Cutting the anion of 2,2′-bithiophene into fragments: lower bounds in the Hubbard model

The neutral parent is C₈H₆S₂, with the SMILES c1csc(-c2cccs2)c1. Its 10 heavy atoms, numbered in that order, have one π orbital each, and the 11 bonds are 1–2–…–9, 1–10, 4–10 and 5–9. The Hamiltonian is H = −t Σ hᵢⱼ + Σ εᵢnᵢ + U Σ nᵢ↑nᵢ↓, where hᵢⱼ = Σσ (c†ᵢσ cⱼσ + h.c.) hops along a bond. Here t = 1 and U = 4, so energies are in units of t. The site energy εᵢ is −3 on sulfurs 3 and 9, and 0 elsewhere.

We bound E₀, the lowest energy of this finite lattice model with 13 π electrons, using interacting pieces of at most six atoms.

Bounds are rounded outwards (lower ones down, upper ones up). Gaps and percentages come from the printed numbers.

From above, the best determinant found gives −5.298 and a Lanczos vector of spin 1/2 over 25,200 determinants gives E₀ ≤ −6.509, with a hopping energy of −9.78. For a lower bound, put xᵢ = nᵢ − 1 and qᵢ = xᵢ²/2. Since Σxᵢ = 3, the on-site terms equal 4Σqᵢ − 3x₃ − 3x₉, and any multiple μ(Σxᵢ − 3) can be subtracted. If H is cut into pieces, E₀ is at least the sum of their lowest eigenvalues, each taken over all electron numbers N and spins S (Anderson's bound).

Start with the pentagons with linking pieces. A linking piece is a bond that those rings miss, with its neighbours if that makes at most six. Each term is shared equally among those of the three pieces that contain it. Here μ = 1.8, which leaves a constant of 5.4. Like pieces share a row.

piece | how many | N, S | energy ≥
−(h₁₂ + h₁,₁₀ + h₂₃) − 0.5(h₃₄ + h₄,₁₀) + 4(q₁ + q₂) + 2(q₃ + q₄ + q₁₀) − 1.8(x₁ + x₂) − 2.4x₃ − 0.9(x₄ + x₁₀) | 2 | 7, 1/2 | −4.029
−0.5(h₃₄ + h₄,₁₀ + h₅₆ + h₅₉) − h₄₅ + 2(q₃ + q₄ + q₅ + q₆ + q₉ + q₁₀) − 2.4(x₃ + x₉) − 0.9(x₄ + x₅ + x₆ + x₁₀) | 1 | 9, 1/2 | −4.811

So E₀ ≥ 5.4 − 2×4.029 − 4.811 = −7.469. The pieces' ground states disagree: ⟨h₄,₁₀⟩ is 0.85 in {1, 2, 3, 4, 10} but 0.96 in {3, 4, 5, 6, 9, 10} (the symmetry-averaged trial state has 1.02), and ⟨q₃⟩ is 0.399 in {1, 2, 3, 4, 10} but 0.479 in {3, 4, 5, 6, 9, 10} (the trial state has 0.416). Moving a little of a term to the piece where it contributes the higher energy raises the sum.

The next table tunes the shares, then adds a free-electron piece that spans the whole graph (its minimum is −Σ|one-electron levels|), and then lets overlapping pieces trade terms Sᵢ·Sⱼ, xᵢxⱼ and longer hops that cancel in the sum. Each entry has its own tuned μ.

pieces | how many | atoms in each | equal | tuned | free piece | trades | gap/hopping energy | seconds
bonds | 11 | 2 | −10.585 | −9.995 | −8.671 | −8.671 | 22% | 1.5
stars (an atom and its neighbours) | 10 | 3–4 | −8.826 | −7.933 | −7.756 | −7.265 | 7.7% | 2.3
connected triples | 14 | 3 | −9.401 | −8.321 | −7.905 | −7.426 | 9.4% | 3.5
pentagons with linking pieces | 3 | 5–6 | −7.459 | −6.921 | −6.921 | −6.789 | 2.9% | 7.2
connected sets of four | 20 | 4 | −8.473 | −7.370 | −7.356 | −7.010 | 5.1% | 10
bonds with all their neighbours | 11 | 4–6 | −8.021 | −7.123 | −7.123 | −6.847 | 3.5% | 13

For the pentagons with linking pieces, the three steps remove 57%, 0% and 14% of the equal shares' gap.

Here is a whole certificate on the pentagons with linking pieces, with the shares from the column “trades” rounded. Here μ = 1.51, which leaves a constant of 4.53. Copies are images under the symmetry (1↔7, 2↔8, 3↔9, 4↔5, 6↔10). A piece's slack is its mean in the symmetry-averaged trial state less its bound.

piece | copies | N, S | energy ≥ | slack
−1.01h₁₂ − 0.04h₁₃ − h₁,₁₀ − 0.73h₂₃ + 0.01h₂₄ − 0.03h₂,₁₀ − 0.08h₃₄ + 0.19h₃,₁₀ − 0.39h₄,₁₀ + 4(q₁ + q₂) + 2.12q₃ + 0.9q₄ + 3.47q₁₀ − 1.51x₁ − 1.43x₂ − 2.23x₃ − 0.49x₄ − 1.17x₁₀ + 0.31x₃x₄ + 0.04x₃x₁₀ − 0.03x₄x₁₀ − 0.4S₃·S₄ + 0.41S₃·S₁₀ − 0.24S₄·S₁₀ | 2 | 6, 0 | −2.956 | 0.050
−0.81(h₃₄ + h₅₉) − 0.07(h₃₅ + h₄₉) + 0.02(h₃₆ + h₉,₁₀) + 0.13h₃₉ − 0.31(h₃,₁₀ + h₆₉) − 0.96h₄₅ − 0.01(h₄₆ + h₅,₁₀) − 0.6(h₄,₁₀ + h₅₆) + 1.88(q₃ + q₉) + 3.1(q₄ + q₅) + 0.53(q₆ + q₁₀) − 1.43(x₃ + x₉) − 1.06(x₄ + x₅) − 0.34(x₆ + x₁₀) − 0.31(x₃x₄ + x₅x₉) − 0.04(x₃x₁₀ + x₆x₉) + 0.03(x₄x₁₀ + x₅x₆) + 0.4(S₃·S₄ + S₅·S₉) − 0.41(S₃·S₁₀ + S₆·S₉) + 0.24(S₄·S₁₀ + S₅·S₆) | 1 | 8, 0 | −3.322 | 0.136
0.01(h₁₂ + h₄₆ + h₅,₁₀ + h₇₈) + 0.04(h₁₃ + h₇₉) − 0.27(h₂₃ + h₈₉) − 0.01(h₂₄ + h₄,₁₀ + h₅₆ + h₅₈) + 0.03(h₂,₁₀ + h₆₈) − 0.11(h₃₄ + h₅₉) + 0.07(h₃₅ + h₄₉) − 0.02(h₃₆ + h₉,₁₀) − 0.13h₃₉ + 0.12(h₃,₁₀ + h₆₉) − 0.04h₄₅ − 0.08(x₂ + x₈) − 0.85(x₃ + x₉) + 0.04(x₄ + x₅) | 1 | free | −2.127 | 0.085

So E₀ ≥ 4.53 − 2×2.956 − 3.322 − 2.127 = −6.831. The slacks of all copies add up to 0.321, which is this certificate's gap up to rounding, and 42% of that lies in the piece on {3, 4, 5, 6, 9, 10}. The best entry in the table of all the cuts gives −6.789 ≤ E₀ ≤ −6.509.